Gap between bands −2 and −1 of a Dirac cone in a hexagonal superlattice with plane group p3

In the infinite plane, H = σ·p + U + mσz with p = −i∇ and

U = −0.2 C₁ − 0.2 C₃
m = 0.5 + 0.2 C₂
C₁ = cos x + cos y + cos(x − y)
C₂ = sin x − sin y − sin(x − y)
C₃ = sin(2x − y) − sin(x − 2y) − sin(x + y)

The coordinates are the phases of the reciprocal basis vectors b₁ and b₂, the second anticlockwise of the first, and energies are in units of ħ|b₁| times the cone's velocity. Reciprocal vectors G = (h, j) have integer entries, and |G|² = h² + hj + j². Number the bands in order as …, −1, 1, …, continuing from the bare cones. Bound Δ = min E₋₁(k) − max E₋₂(k).

Bounds, including those on ‖W‖ and |k| below, are rounded outwards (lower ones down, upper ones up). Percentages and bounds on Δ come from the printed numbers.

Subdivision bounds the two entries of W = U + mσz: −0.13 ≤ 0.5 − 0.2 C₁ + 0.2 C₂ − 0.2 C₃ ≤ 1.32 and −1.13 ≤ −0.5 − 0.2 C₁ − 0.2 C₂ − 0.2 C₃ ≤ 0.32. So ‖W‖ ≤ 1.32.

H has no lowest level, so a truncated matrix A gives no bound by itself. In the window |E| < 1.1, and for |k| ≤ 0.578, an omitted wave keeps a margin d = |G| − 0.578 − 1.32 − 1.1. If every d is positive, the omitted block of H − E has an inverse between ±1/d, even while W is being switched on. So by the Schur complement, with N states kept, bands −2 and −1 lie between levels N/2 − 1 and N/2 of A − R and the same levels of A + R, where R = Σ W|p⟩⟨p|W/d over the omitted states. A bound counts only if it falls inside the window. Where a coarse search puts the edges:

states | least d | E₋₂ at (5/9, −4/9), in A | certified | E₋₁ at K′, in A | certified
14 | (√3 − 0.578) − 2.42 ≈ −1.27 | −0.8020 | no bound | −0.5406 | no bound
38 | (√7 − 0.578) − 2.42 ≈ −0.35 | −0.7575 | no bound | −0.5122 | no bound
86 | (√13 − 0.578) − 2.42 ≈ 0.61 | −0.7509 | [−0.7520, −0.7496] | −0.5052 | [−0.5061, −0.5042]
170 | (√25 − 0.578) − 2.42 ≈ 2.00 | −0.75059 | [−0.75060, −0.75058] | −0.50499 | [−0.50500, −0.50499]

In A, E₋₂ is too low with 14, 38 or 86 states, and E₋₁ is too low with 14, 38 or 86 states. The lattice's symmetries, with the spin turned to match, leave 1/3 of the zone, a polygon with corners Γ = (0, 0), M′ = (1/2, −1/2), M = (0, 1/2), K′ = (2/3, −1/3) and K = (1/3, 1/3).

k | bare cones | E₋₂ | E₋₁
Γ | −1.00, 0 | [−0.928, −0.927] | [−0.378, −0.377]
M′ | −0.50, −0.50 | [−0.754, −0.753] | [−0.471, −0.470]
K | −0.58, −0.58 | [−0.802, −0.801] | [−0.463, −0.462]
K′ | −0.58, −0.58 | [−0.766, −0.765] | [−0.505, −0.504]

A is affine in k. On a triangle, the top Ritz value of A + R in the centre's states up to band −2 is convex, and so greatest at a corner. Six triangles give E₋₂ ≤ −0.695, as the worst cell keeps the better bound that the same test gave on a larger cell, from which it was cut:

corners | top Ritz value there | bound kept from a larger cell
Γ, M, K | −0.848, −0.715, −0.736 | –
Γ, (1/3, −1/6), (1/6, 1/6) | −0.917, −0.812, −0.795 | –
Γ, M′, (1/3, −1/6) | −0.901, −0.686, −0.819 | −0.695 on Γ, M′, K′
(1/6, 1/6), (1/3, −1/6), K | −0.806, −0.788, −0.736 | –
(1/3, −1/6), M′, K′ | −0.794, −0.727, −0.732 | –
(1/3, −1/6), K′, K | −0.788, −0.709, −0.722 | –

For E₋₁, add to A − R a large multiple of the projector on the centre's states up to band −2. By its rank, the least eigenvalue is still at most the level that bounds E₋₁. That is concave, and so least at a corner. Six triangles give E₋₁ ≥ −0.554:

corners | least eigenvalue there
Γ, M, K | −0.437, −0.501, −0.519
Γ, (1/3, −1/6), (1/6, 1/6) | −0.385, −0.444, −0.437
Γ, M′, (1/3, −1/6) | −0.396, −0.529, −0.439
(1/6, 1/6), (1/3, −1/6), K | −0.430, −0.464, −0.520
(1/3, −1/6), M′, K′ | −0.463, −0.493, −0.536
(1/3, −1/6), K′, K | −0.469, −0.554, −0.524

Conversely, E₋₂ ≥ −0.750333 at (13/24, −1/12), found by the bisection below, and E₋₁ ≤ −0.504992 at K′, so Δ ≤ 0.245341. The slack is the distance to that, as a share of its size. Now bisect the worst cell repeatedly, each half keeping its parent's bound if that is better.

triangles | max E₋₂ ≤ | min E₋₁ ≥ | Δ ≥ | slack | time
6 + 6 | −0.695 | −0.554 | 0.141 | 43% | 0.4 s
24 + 24 | −0.741 | −0.508 | 0.233 | 5.0% | 2.1 s
100 + 100 | −0.750250 | −0.504997 | 0.245253 | 0.036% | 10 s

So 0.245253 ≤ Δ ≤ 0.245341. Discarding the cells whose bounds rule them out puts the maximum within 0.22 of (13/24, −1/12) and the minimum within 0.0046 of K′, up to symmetry.